Entropy of a five-state model with exclusions on the square lattice

Each site of the infinite square lattice is in one of the states a, b, c, d, e. Nearest neighbours may not form the pairs ae, bd, cc, cd, ce, de or ee, in either order. All allowed configurations have weight 1. Bound κ = lim Z^(1/N), where Z sums these weights on a rectangle of N sites with free boundaries. The entropy per site is ln κ.

Bounds are rounded outwards (lower ones down, upper ones up), and the gaps between them come from the printed numbers.

Let λₙ and μₙ be the growth factors of Z per row on an open strip and on a cylinder, with rows of n sites. Building Z column by column instead uses a matrix S that is symmetric, because the weights are mirror symmetric. Rayleigh's principle for S, with half of a strip as trial vector, gives κ^(n−m) ≥ λₙ/λₘ for odd m < n, and tr Sⁿ gives κⁿ ≤ μₙ for even n (Calkin–Wilf).

Each growth factor is the top eigenvalue of a transfer matrix T. Rows equivalent under spatial symmetry form one class. Entry (i, j) sums the weights of all rows of class j that can follow one of class i. Rows that are forbidden, or that nothing can follow, are left out.

Strip of 1, on a, b, c, d, e: T = [1 1 1 1 0; 1 1 1 0 1; 1 1 0 0 0; 1 0 0 1 0; 0 1 0 0 0] has the characteristic factor x⁴ − 4x³ + 2x² + 3x − 1, so λ₁ ≈ 3.0615.
Strip of 2, on aa, ab, ac, ad, bb, bc, be, dd: T = [1 2 2 2 1 2 0 1; 1 2 2 1 1 2 1 0; 1 2 1 1 1 1 0 0; 1 1 1 2 0 0 0 1; 1 2 2 0 1 2 2 0; 1 2 1 0 1 1 1 0; 0 1 0 0 1 1 1 0; 1 0 0 2 0 0 0 1] maps (35, 33, 25, 17, 33, 25, 13, 10) to (278, 264, 201, 137, 260, 197, 104, 79), so 260/33 ≤ λ₂ ≤ 137/17. Numerically, λ₂ ≈ 7.9659. Closing it changes nothing, so μ₂ = λ₂.
Cylinder of 3, on aaa, aab, aac, aad, abb, abc, add, bbb, bbc, bbe, ddd: T = [1 3 3 3 3 6 3 1 3 0 1; 1 3 3 2 3 6 1 1 3 1 0; 1 3 2 2 3 4 1 1 2 0 0; 1 2 2 3 1 2 3 0 0 0 1; 1 3 3 1 3 6 0 1 3 2 0; 1 3 2 1 3 4 0 1 2 1 0; 1 1 1 3 0 0 3 0 0 0 1; 1 3 3 0 3 6 0 1 3 3 0; 1 3 2 0 3 4 0 1 2 2 0; 0 1 0 0 2 2 0 1 2 2 0; 1 0 0 3 0 0 3 0 0 0 1] maps (33, 32, 26, 16, 31, 25, 9, 31, 25, 13, 6) to (637, 610, 496, 311, 598, 484, 172, 595, 481, 251, 114), so 114/6 ≤ μ₃ ≤ 311/16. Numerically, μ₃ ≈ 19.234.

Each eigenvalue lies between a Rayleigh quotient and the largest ratio (Tv)ᵢ/vᵢ of a positive vector (Collatz–Wielandt), and what follows uses those enclosures unrounded, or the exact values. The table takes the best m, and gives the least gap so far in ln κ over the entropy, Δ ≈ 0.987 per site. The times at n = 3 and 5 include finding μₙ.
n | m | κ ≥ | κ ≤ | gap/Δ | time
2 | 1 | 2.6019 | 2.8224 | 8.2% | <0.01 s
3 | 1 | 2.6384 | – | 6.8% | 0.01 s
4 | 3 | 2.6806 | 2.6873 | 0.25% | 0.02 s
5 | 3 | 2.6815 | – | 0.22% | 0.08 s
6 | 5 | 2.68278 | 2.68315 | 0.014% | 0.5 s
7 | 5 | 2.68283 | – | 0.012% | 0.5 s
8 | 7 | 2.682911 | 2.682939 | 0.0011% | 13 s

Parity matters here: μ₃^(1/3) = 2.6793 is below κ. The trial vector may also weight the states a, b, c, d, e along each side of the strip: (5, 5, 4, 2, 2) lifts λ₂/λ₁ from 2.6019 to 2.6816, and (4, 4, 3, 2, 2) lifts √(λ₅/λ₃) from 2.681583 to 2.682910.

Altogether 0.986902 ≤ ln κ ≤ 0.986913. With activities exp(∓0.01) for state a, μ₈ gives κ ≤ 2.671855 and κ ≤ 2.694154. By convexity, with κ ≥ 2.682911, its share ρ of the sites obeys 0.4129 ≤ ρ ≤ 0.4182.